An off-centre donor in a parabolic well

The confinement has ω_z = 0.25. In effective atomic units and without spin, H = ½p² + 0.03125(z − 2)² − 1/r. Enclose E, the lowest level with L_z = m = 0, in the 3D continuum.

Bounds, including intermediate ones, are rounded outwards (lower ones down, upper ones up), and each ε up to which W ≥ 0 is proved is rounded down. Gaps and percentages come from the printed numbers.

Expanded, H = H₀ − 1/r with H₀ = ½p² + 0.03125z² − 0.125z + 0.125. Its spectrum in the sector starts at E₀ = 0.5·0.25 = 0.125.

Dropping the harmonic terms leaves the Coulomb level n = 1, so E ≥ −1/2. Giving 0.49p² to the attraction puts its level n = 1 at −0.5/0.98. Then H₀ − 0.49p² starts at 0.125·√0.02 ≥ 0.0176. Together, E ≥ −0.4927. From above, the trial function e^(−λr) with nℓ = 1s has ⟨H⟩ = 0.5λ² − λ + 0.125 + 0.03125/λ², and λ = 1.1 gives E ≤ −0.3441.

To prove E ≥ ε, show that H − ε has no negative eigenvalue. For a share t of the kinetic energy, write H − ε = [t(p² + λ²)/2 − 1/r] + W. The bracket is diagonal in the Sturmians, which are Coulomb functions with the common exponent λ and ⟨1/r⟩ = 1. Its entries are tλn − 1, with n = radial nodes + ℓ + 1, so only the first few are negative. If W ≥ 0, then W ≥ WP(PWP)⁻¹PW for any projector P (Aronszajn), and with P on a few Sturmians that leaves a finite matrix. For one function φ, with w = ⟨s, Wφ⟩ on each Sturmian s, the determinant changes sign, so that one negative eigenvalue is lifted, if ⟨φ, Wφ⟩ + Σw²/(tλn − 1) < 0. Sturmians left out of a table have w = 0.

Take t = 0.63, λ = 1.2 and ε = −0.385. Then H₀ − 0.315p² starts at 0.125·√0.37 ≥ 0.076034. That is at least ε + tλ²/2 = 0.0686, so W ≥ 0. For the single Sturmian φ with nℓ = 1s,
  Wφ = [0.444/r − 0.21 + 0.03125z² − 0.125z]φ.
The table has each operator's element between s and φ at λ = 1. By scaling, w is their sum with the weights −0.21/1.2 = −0.175, 0.03125/1.2³ ≈ 0.018084 and −0.125/1.2² ≈ −0.086806, plus 0.444 for s = φ.
s (nℓ) | overlap | z² | z | w | tλn − 1 | w²/(tλn − 1)
1s | 1 | 1 | 0 | 0.2871 | −0.244 | −0.3378
2s | −√2/2 | −3√2/2 | 0 | 0.08538 | 0.512 | 0.01424
2p | 0 | 0 | √2 | −0.1228 | 0.512 | 0.02945
3s | 0 | √3 | 0 | 0.03132 | 1.268 | 7.7e-4
3p | 0 | 0 | −√2/2 | 0.06138 | 1.268 | 0.002971
3d | 0 | √6 | 0 | 0.04430 | 1.268 | 0.0015
4s | 0 | −1/2 | 0 | −0.009042 | 2.024 | 4.0e-5
4d | 0 | −1 | 0 | −0.01808 | 2.024 | 1.6e-4
The last column and ⟨φ, Wφ⟩ = 0.2871 add up to −0.0016 < 0. That lifts the bracket's only negative entry, so E ≥ −0.385.

A mixture φ = Σ c·s does better, at t = 0.83, λ = 1 and ε = −0.371. Then H₀ − 0.415p² starts at 0.125·√0.17 ≥ 0.051538. That covers ε + tλ²/2 = 0.044. With ⟨X⟩ for ⟨s, Xφ⟩ at λ = 1,
  w = ⟨s, Wφ⟩ = 0.17·n·c − 0.004⟨1⟩ + 0.03125⟨z²⟩ − 0.125⟨z⟩.
s (nℓ) | c | ⟨1⟩ | ⟨z²⟩ | ⟨z⟩ | w | tλn − 1 | w²/(tλn − 1)
1s | 15 | 15.00 | 15.00 | 2.828 | 2.605 | −0.17 | −39.92
2s | 0 | −10.61 | −31.82 | −6.000 | −0.2019 | 0.66 | 0.062
2p | 2 | 4.000 | 18.00 | 21.21 | −1.425 | 0.66 | 3.077
3s | 0 | 0 | 25.98 | 4.899 | 0.1995 | 1.49 | 0.027
3p | 0 | −2.0000 | −27.000 | −10.607 | 0.4901 | 1.49 | 0.16
3d | 0 | 0 | 36.74 | 6.928 | 0.2821 | 1.49 | 0.053
4s | 0 | 0 | −7.5000 | −1.4142 | −0.05760 | 2.32 | 0.0014
4p | 0 | 0 | 17.076 | 0 | 0.5336 | 2.32 | 0.12
4d | 0 | 0 | −15.000 | −2.8284 | −0.1152 | 2.32 | 0.0057
4f | 0 | 0 | 15.18 | 0 | 0.4744 | 2.32 | 0.097
5p | 0 | 0 | −4.025 | 0 | −0.1258 | 3.15 | 0.0050
5f | 0 | 0 | −5.367 | 0 | −0.1677 | 3.15 | 0.0089
Here Σ cw = 36.23 and the last column sums to −36.30. Their total is negative, so E ≥ −0.371.

Now P takes all Sturmians with n ≤ N. The upper bound is Rayleigh–Ritz's in the same shells, with its own λ, and both are checked in interval arithmetic.
N | functions | λ | t | lower | upper | gap/binding | seconds, given λ
1 | 1 | 1.2 | 0.63 | −0.384 | −0.344 | 0.081 | 0.02
2 | 3 | 1 | 0.84 | −0.37011 | −0.36868 | 0.0029 | 0.01
3 | 6 | 1.3 | 0.53 | −0.36990 | −0.36919 | 0.0014 | 0.01
5 | 15 | 1 | 0.839 | −0.3696302 | −0.369610 | 4.1e-5 | 0.01
7 | 28 | 1.2 | 0.62 | −0.3696238 | −0.36962196 | 3.7e-6 | 0.01
10 | 55 | 1.2 | 0.62 | −0.369622744 | −0.369622717 | 5.5e-8 | 0.02
The binding energy obeys 0.494622717 ≤ E₀ − E ≤ 0.494622744, and relative gaps use its lower end. The earlier lower bounds fall short of the best upper one by 26% (free atom), 25% (shared kinetic energy), 3.1% (one-function projection) and 0.28% (mixture).

Perturbation theory from −1/2 adds 5/32 at first order, and −0.003499 (ℓ = 0), −9/256 (ℓ = 1) and −5/1536 (ℓ = 2) at second order. Its total, −0.3857, is below the best lower bound by 3.3% of the binding energy.

Keeping only the lowest angular momenta, at N = 5 and the same λ, with t searched afresh:
max ℓ | its weight in ψ at N = 10 (uncertified) | lower | upper
0 | 0.9605 | −0.3743 | −0.346
1 | 0.0389 | −0.369695 | −0.36923
2 | 1.7e-4 | −0.369687 | −0.36928
3 | 3.7e-4 | −0.3696313 | −0.369603

At N = 5 and λ = 1, a small t leaves more Sturmians with tλn < 1, and a large t makes W ≥ 0 fail sooner:
t | 1/(tλ) | W ≥ 0 is proved up to ε = | lower
0.08 | 12.5 | 0.0798 | none found
0.2 | 5.00 | 0.0118 | −0.3708
0.5 | 2.00 | −0.1617 | −0.369683
0.839 | 1.19 | −0.3694 | −0.3696302
0.91 | 1.10 | −0.4175 | −0.4176

The best Ritz function's moments (uncertified), with the first trial's in brackets, are ⟨1/r⟩ ≈ 0.983 (1.10), ⟨x² + y²⟩ ≈ 2.07 (1.65), ⟨z²⟩ ≈ 1.08 (0.826) and ⟨z⟩ ≈ 0.376 (0).

Other levels, bounded the same way:
sector | level | lower | upper | level − E ≥ | ≤
m = 1 | 1 | −0.01767 | −0.01766 | 0.35195 | 0.35197
m = 2 | 1 | 0.05588 | 0.05592 | 0.42550 | 0.42555

The sector's lowest level of H + gz is concave in g, and its slope is the mean ⟨z⟩. So the chords between lower bounds at ±g and E ≤ −0.369622717 enclose that mean.
g | lower at g | lower at −g | mean ≥ | ≤
0.04 | −0.357533236 | −0.388364896 | 0.30 | 0.47
0.004 | −0.368150666 | −0.371159798 | 0.368 | 0.385
0.0004 | −0.369472647 | −0.369773491 | 0.3751 | 0.3770